A sum of squares for the XYZ model on a square

Each site has a spin ½ with Pauli matrices X, Y, Z, and a string is a product of these. Enclose the lowest eigenvalue E₀ of
  (a) H = −4X₁X₂ − 4X₁X₄ − 4X₂X₃ − 4X₃X₄ − 2Y₁Y₂ − 2Y₁Y₄ − 2Y₂Y₃ − 2Y₃Y₄ + Z₁Z₂ + Z₁Z₄ + Z₂Z₃ + Z₃Z₄
  (b) H = X₁X₂ + X₁X₄ + X₂X₃ + X₃X₄ + Y₁Y₂ + Y₁Y₄ + Y₂Y₃ + Y₃Y₄ + Z₁Z₂ + Z₁Z₄ + Z₂Z₃ + Z₃Z₄

Bounds are rounded outwards (lower ones down, upper ones up). Percentages come from the rounded numbers as printed.

(a) Giving each term its own lowest eigenvalue, E₀ ≥ −28. The aim is to write the energy as a constant plus squares A†A, whose means cannot be negative. H is unchanged by the site permutations (1 2 3 4) and (1 3). Average the ground state over the group that these generate, and write ≃ between operators that then have equal means. Then H ≃ −16X₁X₂ − 8Y₁Y₂ + 4Z₁Z₂. In A†A, two strings with real coefficients leave a cross term only if they commute, and a relative factor i reverses that. Take
  A₁ = 4Y₁Z₂X₃ − 4Z₁Y₂X₃ − 2Y₁X₂Z₃ − Z₁X₂Y₃
    A₁² = 37 − 32X₁X₂ − 16Y₂Y₃ + 8Z₂Z₃ + 4X₁X₃ ≃ 37 − 32X₁X₂ − 16Y₁Y₂ + 8Z₁Z₂ + 4X₁X₃
Let W = A₁², and compare it with the energy term by term:
operator | coefficient in W | in 2H
X₁X₂ | −32 | −32
Y₁Y₂ | −16 | −16
Z₁Z₂ | 8 | 8
X₁X₃ | 4 | 0
1 | 37 | 0
So 2H ≃ W − 37 − 4X₁X₃. As ⟨W⟩ ≥ 0 and no string's mean exceeds 1 in size, E₀ ≥ (−37 − 4)/2 = −41/2 = −20.5.

For an upper bound, start from the uniform mixture with X₁X₂ = X₁X₄ = X₃X₄ = 1. With c = cos θ and s = sin θ, U = exp(iθG/2) has U†PU = cP + i·sPG if P anticommutes with G. Apply U in turn for
  G = Y₁X₂Z₄, c₁ = 12/13, s₁ = −5/13
  G = X₁Y₃Z₄, c₂ = 12/13, s₂ = −5/13
  G = Y₁Z₂X₄, c₃ = 24/25, s₃ = −7/25
  G = X₁Z₂Y₃, c₄ = 24/25, s₄ = −7/25
Only products of the fixed strings have nonzero means in the starting state, so ⟨X₁X₂⟩ = ⟨X₃X₄⟩ = c₁c₄ = 288/325, ⟨X₁X₄⟩ = ⟨X₂X₃⟩ = c₂c₃ = 288/325, ⟨Y₁Y₂⟩ = −c₁c₂s₃ = 1008/4225, ⟨Y₁Y₄⟩ = −s₁c₃c₄ = 576/1625, ⟨Y₂Y₃⟩ = −c₁s₄ = 84/325, ⟨Y₃Y₄⟩ = −s₂c₃ = 24/65, ⟨Z₁Z₂⟩ = c₂s₃c₄ − s₁s₂s₄ = −21833/105625, ⟨Z₁Z₄⟩ = s₁c₂c₄ − s₂s₃s₄ = −6563/21125, ⟨Z₂Z₃⟩ = c₁c₂c₃s₄ = −24192/105625, ⟨Z₃Z₄⟩ = c₁s₂c₃c₄ = −6912/21125. This gives ⟨H⟩ = −4·(288/325) − 4·(288/325) − 4·(288/325) − 4·(288/325) − 2·(1008/4225) − 2·(576/1625) − 2·(84/325) − 2·(24/65) − 21833/105625 − 6563/21125 − 24192/105625 − 6912/21125 ≤ −17.6935.

Hence −20.5 ≤ E₀ ≤ −17.6935, a gap of 16% of the trial energy's depth below the spectrum's mean (at 0). Numerically (uncertified) E₀ ≈ −19.6974, so the upper bound has 71% of the slack.

(b) Term by term, E₀ ≥ −12. Average as before. Then H ≃ 4X₁X₂ + 4Y₁Y₂ + 4Z₁Z₂. Take
  A₁ = 2Y₁Z₂X₄ + 4Z₁Y₂X₄ + 3X₁Y₂Z₄ + 2iX₂X₄
    A₁†A₁ = 33 + 16X₁X₂ − 8Y₁Y₂ + 24Y₁Y₄ + 16Z₁Z₂ ≃ 33 + 16X₁X₂ + 16Y₁Y₂ + 16Z₁Z₂
Let W = A₁†A₁:
operator | in W | in 4H
X₁X₂ | 16 | 16
Y₁Y₂ | 16 | 16
Z₁Z₂ | 16 | 16
1 | 33 | 0
So 4H ≃ W − 33. As ⟨W⟩ ≥ 0, E₀ ≥ −33/4 = −8.25.

For an upper bound, start from the state with Z₁Z₂ = Y₁Y₂ = X₃X₄ = Y₃Y₄ = −1. Apply U in turn for
  G = Z₁Y₂X₄, c₁ = 15/17, s₁ = 8/17
  G = Y₁X₃Z₄, c₂ = 4/5, s₂ = −3/5
  G = X₁Y₂Z₄, c₃ = 12/13, s₃ = −5/13
Then ⟨X₁X₂⟩ = ⟨X₃X₄⟩ = −c₂c₃ = −48/65, ⟨X₁X₄⟩ = ⟨X₂X₃⟩ = −s₁c₃ − c₁s₂s₃ = −141/221, ⟨Y₁Y₂⟩ = ⟨Y₃Y₄⟩ = −c₁c₃ + s₁s₂s₃ = −12/17, ⟨Y₁Y₄⟩ = ⟨Y₂Y₃⟩ = s₂ = −3/5, ⟨Z₁Z₂⟩ = ⟨Z₃Z₄⟩ = −c₁c₂ = −12/17, ⟨Z₁Z₄⟩ = ⟨Z₂Z₃⟩ = s₁s₂c₃ + c₁s₃ = −3/5. This gives ⟨H⟩ = −48/65 − 141/221 − 141/221 − 48/65 − 12/17 − 3/5 − 3/5 − 12/17 − 12/17 − 3/5 − 3/5 − 12/17 = −678/85 ≤ −7.9764.

Hence −8.25 ≤ E₀ ≤ −7.9764, a gap of 3.4% of the trial energy's depth below the spectrum's mean (at 0). Numerically E₀ ≈ −8.0000, so the lower bound has 91% of the slack.